Local-energy lower bounds in the ¹Pᵉ sector of (τ⁻, τ⁻, ⁴He)

Particles 1 and 2 are taus of mass 1, and 3 is a ⁴He nucleus of mass 2.098, idealized as nonrelativistic point charges in continuous space. With ħ, e and the tau's mass set to 1,
H = p₁²/2 + p₂²/2 + p₃²/4.196 − 2/r₁ − 2/r₂ + 1/r₁₂,
where r₁ and r₂ are measured from particle 3 and p₃ = −p₁ − p₂.
The ¹Pᵉ sector has L = 1, even parity and symmetry in the positions of 1 and 2. It has no s orbitals, so its continuum starts at E∞ = −0.33860555…, the 2p energy of (τ⁻, ⁴He), whose reduced mass is about 0.6772. Bound the bottom E₁ of its spectrum from below without knowing any higher level, with gaps relative to the binding energy B = E∞ − E₁.

Bounds and the final range are rounded outwards (lower ends down, upper ends up). Gaps come from the printed numbers.

Barta's inequality. Every function of the sector with L_z = 1 is A times a function of r₁, r₂, r₁₂, with wⱼ = xⱼ + iyⱼ and A = w₁z₂ − z₁w₂. Exchange symmetry forces a node on r₁ = r₂. Take φ = N exp(−S) with N = A(r₂² − r₁²), which needn't be normalizable. Writing ψ = φf gives ⟨H⟩ = ∫ |φ|² Σᵢ|∇ᵢf|²/(2mᵢ) + ⟨Hφ/φ⟩, so E₁ is at least the infimum of the local energy Hφ/φ = V + Σᵢ(ΔᵢS − |∇ᵢS|² + 2∇ᵢS·∇ᵢN/N)/(2mᵢ), as the kinetic energy annihilates N. The poles of the potential V cancel if S's slope in each distance is exactly that pair's reduced mass times its attraction, divided by 1 plus the order of N's zero where that pair meets, here (1049/1549) × 2/2 and −0.5 × 1/3. That gives S₀ ≈ 0.677211r₁ + 0.677211r₂ − (1/6)r₁₂ and, with θᵢ the angle at particle i,
Hφ/φ ≈ −0.7050 + 0.1129 cos θ₁ + 0.1129 cos θ₂ − 0.2186 cos θ₃ + (2 + 0.645578 cos θ₃)/(r₁ + r₂),
whose last term is positive and vanishes far out. The rest is least on a straight line, since a stationary triangle would need all three cosines' coefficients to share a strict sign. With particle 1, 2 or 3 in the middle it is −0.9236, −0.9236 or −0.2606, so E₁ ≥ −0.924. Dropping the repulsion and p₃² gives −13/18, which is better. From above, 142 Hylleraas terms give E₁ ≤ −0.3936678, which sets the scale B ≈ 0.05506.

Cubic corrections. Take S = S₀ + P/(ℓ² + r₁² + r₂²) with ℓ = 10, where the cubic P leaves those slopes unchanged wherever two particles meet. Hφ/φ is concave in P, so the best P solves a convex problem. Its terms were dropped one at a time, always the one least missed on a sample of triangles. The table admits them in the reverse order, and gives the best bound so far:
term added | E₁ ≥ | gap/B
(r₁³ + r₂³) | −0.713 | 5.8
(r₁ + r₂)(r₁r₂ − r₁₂²) | −0.514 | 2.2
[r₁r₂(r₁ + r₂ − r₁₂) + r₁₂(r₁² + r₂²)/2] | −0.514 | 2.2
r₁₂³ | −0.4811 | 1.6
r₁₂² | −0.4631 | 1.3
(r₁² + r₂²) | −0.4622 | 1.2
With all the terms, ℓ = 4 gives −0.4826, ℓ = 40 gives −0.509 and ℓ = 80 gives −0.566.

Certificates. Clearing denominators turns Hφ/φ − E into a polynomial of degree 12, and its Bernstein coefficients are checked to be nonnegative on boxes of size and shape that cover all triangles, however large. With P's coefficients rounded, which can cost a little,
P = −0.48(r₁³ + r₂³) proves E₁ ≥ −0.713;
P = −0.25(r₁³ + r₂³) − 0.13(r₁ + r₂)(r₁r₂ − r₁₂²) proves E₁ ≥ −0.519;
P = 0.32r₁₂² − 0.4(r₁³ + r₂³) − 0.11r₁₂³ − 0.23(r₁ + r₂)(r₁r₂ − r₁₂²) + 0.16[r₁r₂(r₁ + r₂ − r₁₂) + r₁₂(r₁² + r₂²)/2] proves E₁ ≥ −0.4659. On a few triangles, the local energy of S₀ compares as follows with that for the last P, whose three parts use the unrounded slopes:
r₁, r₂, r₁₂ | Hφ/φ for S₀ | S's three slopes | V | terms linear in S | quadratic term | Hφ/φ
3, 6, 3 | −0.630 | 0.597, 0.432, −0.0833 | −0.667 | 0.763 | −0.545 | −0.449
3, 15, 12 | −0.777 | 0.654, 0.239, 0.0460 | −0.7167 | 0.7613 | −0.4147 | −0.3701
3, 15, 18 | −0.185 | 0.720, 0.284, 0.0284 | −0.744 | 0.759 | −0.375 | −0.360
6, 9, 12 | −0.351 | 0.562, 0.390, 0.0346 | −0.472 | 0.365 | −0.346 | −0.453
6, 30, 30 | −0.548 | 0.697, 0.209, 0.0892 | −0.367 | 0.387 | −0.430 | −0.410
9, 12, 15 | −0.452 | 0.496, 0.341, 0.0825 | −0.322 | 0.221 | −0.321 | −0.422

What holds the cubic bound down at ℓ = 10. The dual optimum (uncertified) is a distribution over the triangles where Hφ/φ is least, here with r₁ ≤ r₂. Each row merges nearby triangles and shows the heaviest:
weight | r₁, r₂, r₁₂
48% | 8.1, 8.1, 14.0
25% | 1.91, 6.38, 4.47 (flat)
20% | infinitely large, as ≈ 0 : 1.00 : 1.00 (flat)
7% | 87, 327, 387
< 1% | all others

Higher degrees. Take S = S₀ + P/(ℓ² + r₁² + r₂²)ⁿ, with P of degree 2n + 1 and ℓ from a coarse scan:
n | coefficients | ℓ | E₁ ≥ | gap/B | seconds
1 | 6 | 10 | −0.4622 | 1.2 | 0.4
2 | 23 | 20 | −0.39751 | 0.070 | 2
3 | 55 | 20 | −0.393984 | 0.0057 | 10
4 | 106 | 10 | −0.3937507 | 0.0015 | 50
So −0.3937507 ≤ E₁ ≤ −0.3936678. The binding energy lies between 0.0550622 and 0.0551452.